Temple and Schur bounds for Ni₅ as a 5-site fragment of the square lattice

All 5 sites are Ni²⁺ (s = 1). H = Σ J Sᵢ·Sⱼ over 5 bonds (model values, cm⁻¹):
J = 20 on 1–2, 2–3, 2–5
J = 12 on 1–4
J = 10 on 4–5
Bound E(S), the lowest energy of total spin S, and find the ground state's spin.

Bounds are rounded outwards (lower ones down, upper ones up), and the squared elements w and the terms of Schur's sum are rounded up. Errors and differences come from the printed numbers.

With S(…) summing spins, H is H₀ = 10 S(1,5)·S₄ + 20 S(1,3,4,5)·S₂ plus V = 2 S₁·S₄ − 20 S₂·S₄. If S(1,5), S(1,4,5) and S(1,3,4,5) have spins a, b and c, H₀ has Kambe's levels ε = −5 a(a+1) + 5 b(b+1) − 10 c(c+1) + 10 S(S+1) − 30. Piece by piece,
  2 S₁·S₄ ≥ −2×1×(1 + 1) = −4
  −20 S₂·S₄ ≥ −20×1×1 = −20
So V ≥ −4 − 20 = −24.

By Weyl, a sector's nth level is at least its nth ε − 24; ρ is this bound for n = 2. Its first Kambe state has ⟨H⟩ = η ≥ E, where each bond of V adds J × projection factors × the dot product of the groups it joins. V's squared elements w to other states follow from 6j symbols, and only nonzero ones are listed. Temple gives E ≥ η − Σw/(ρ − η) if η < ρ. The Schur complement gives E ≥ L if L < ρ and Σ w/(ε − 24 − L) ≤ η − L.

S = 1, 15 multiplets: (a, b, c) = (2, 1, 2) at ε = −90, (1, 1, 2) at −70, (2, 2, 2) at −70, (0, 1, 2) at −60, …
  η = −90 + 2×(1/2)×(−3) − 20×(−1/4)×(−3) = −108, and ρ = −94.
  To (1, 1, 2) at −70: w = 2²×5/12 < 1.667
  To (2, 2, 2) at −70: w = 20²×27/80 = 135
  To (2, 1, 1) at −50: w = 20²×5/48 < 41.67
  To (2, 2, 1) at −30: w = 20²×1/80 = 5
  Temple: E ≥ −108 − 183.337/14 ≥ −121.10, worse than Weyl's −114.
  Schur: L = −115.46 works, as 1.667/21.46 + 135/21.46 + 41.67/41.46 + 5/61.46 ≤ 0.078 + 6.291 + 1.006 + 0.082 = 7.457 ≤ 7.46. Weyl's −114 is better.

S = 0, 6 multiplets: (a, b, c) = (2, 1, 1) at ε = −70, (1, 0, 1) at −60, (1, 1, 1) at −50, (2, 2, 1) at −50, …
  η = −70 + 2×(1/2)×(−3) − 20×(−1/4)×(−2) = −83, and ρ = −84.
  To (1, 1, 1) at −50: w = 2²×5/12 < 1.667
  To (2, 2, 1) at −50: w = 20²×3/4 = 300
  Temple fails, as η ≥ ρ.
  Schur: L = −96.45 works, as 1.667/22.45 + 300/22.45 ≤ 0.075 + 13.364 = 13.439 ≤ 13.45. Weyl's −94 is better.

S = 2, 15 multiplets: (a, b, c) = (2, 2, 3) at ε = −90, (1, 2, 3) at −70, (2, 3, 3) at −60, (2, 1, 2) at −50, …
  η = −90 + 2×(1/2)×(−1) − 20×(1/9)×(−4) = −739/9, between −82.112 and −82.111, and ρ = −94.
  To (1, 2, 3) at −70: w = 2²×3/4 = 3
  To (2, 3, 3) at −60: w = 20²×8/81 < 39.51
  To (2, 1, 2) at −50: w = 20²×21/25 = 336
  To (2, 2, 2) at −30: w = 20²×7/405 < 6.914
  To (2, 3, 2) at 0: w = 20²×4/2025 < 0.7902
  Temple fails, as η ≥ ρ.
  Schur: L = −98.98 works, as 3/4.98 + 39.51/14.98 + 336/24.98 + 6.914/44.98 + 0.7902/74.98 ≤ 0.603 + 2.638 + 13.451 + 0.154 + 0.011 = 16.857 ≤ 16.868.

S = 3, 10 multiplets: (a, b, c) = (2, 3, 4) at ε = −80, (2, 2, 3) at −30, (1, 2, 3) at −10, (2, 3, 3) at 0, …
  η = −80 + 2×(1/2)×2 − 20×(1/4)×(−5) = −53, and ρ = −54.
  To (2, 2, 3) at −30: w = 20²×9/14 < 257.2
  To (2, 3, 3) at 0: w = 20²×9/112 < 32.15
  Temple fails, as η ≥ ρ.
  Schur: L = −69.89 works, as 257.2/15.89 + 32.15/45.89 ≤ 16.187 + 0.701 = 16.888 ≤ 16.89.

Diagonalization certifies −111.0688 ≤ E(1) ≤ −111.0687. Errors from that upper end, relative to η − E ≈ −108 + 111.0687 = 3.0687, with Schur and Ritz keeping the lowest Kambe states exactly:
  Weyl: ≥ −114 (95.5%)
  Temple: ≥ −121.10 (327%)
  1 state: ≥ −115.46 (143%), ≤ −108 (100%)
  3 states: ≥ −111.19 (4.0%), ≤ −110.83 (7.8%)
  6 states: ≥ −111.147 (2.6%), ≤ −110.995 (2.4%)
  11 states: ≥ −111.0688 (<0.01%), ≤ −111.0687 (<0.01%)
Second-order perturbation theory, −108 − 1.667/20 − 135/20 − 41.67/40 − 5/60 ≈ −115.96, is too low by 159% of η − E.

For other spins Weyl gives E(4) ≥ −24 from (2, 3, 4), E(5) ≥ 76 from (2, 3, 4). So S = 1 is lowest, by between −98.98 + 111.0687 = 12.0887 and −83 + 111.0688 = 28.0688 cm⁻¹.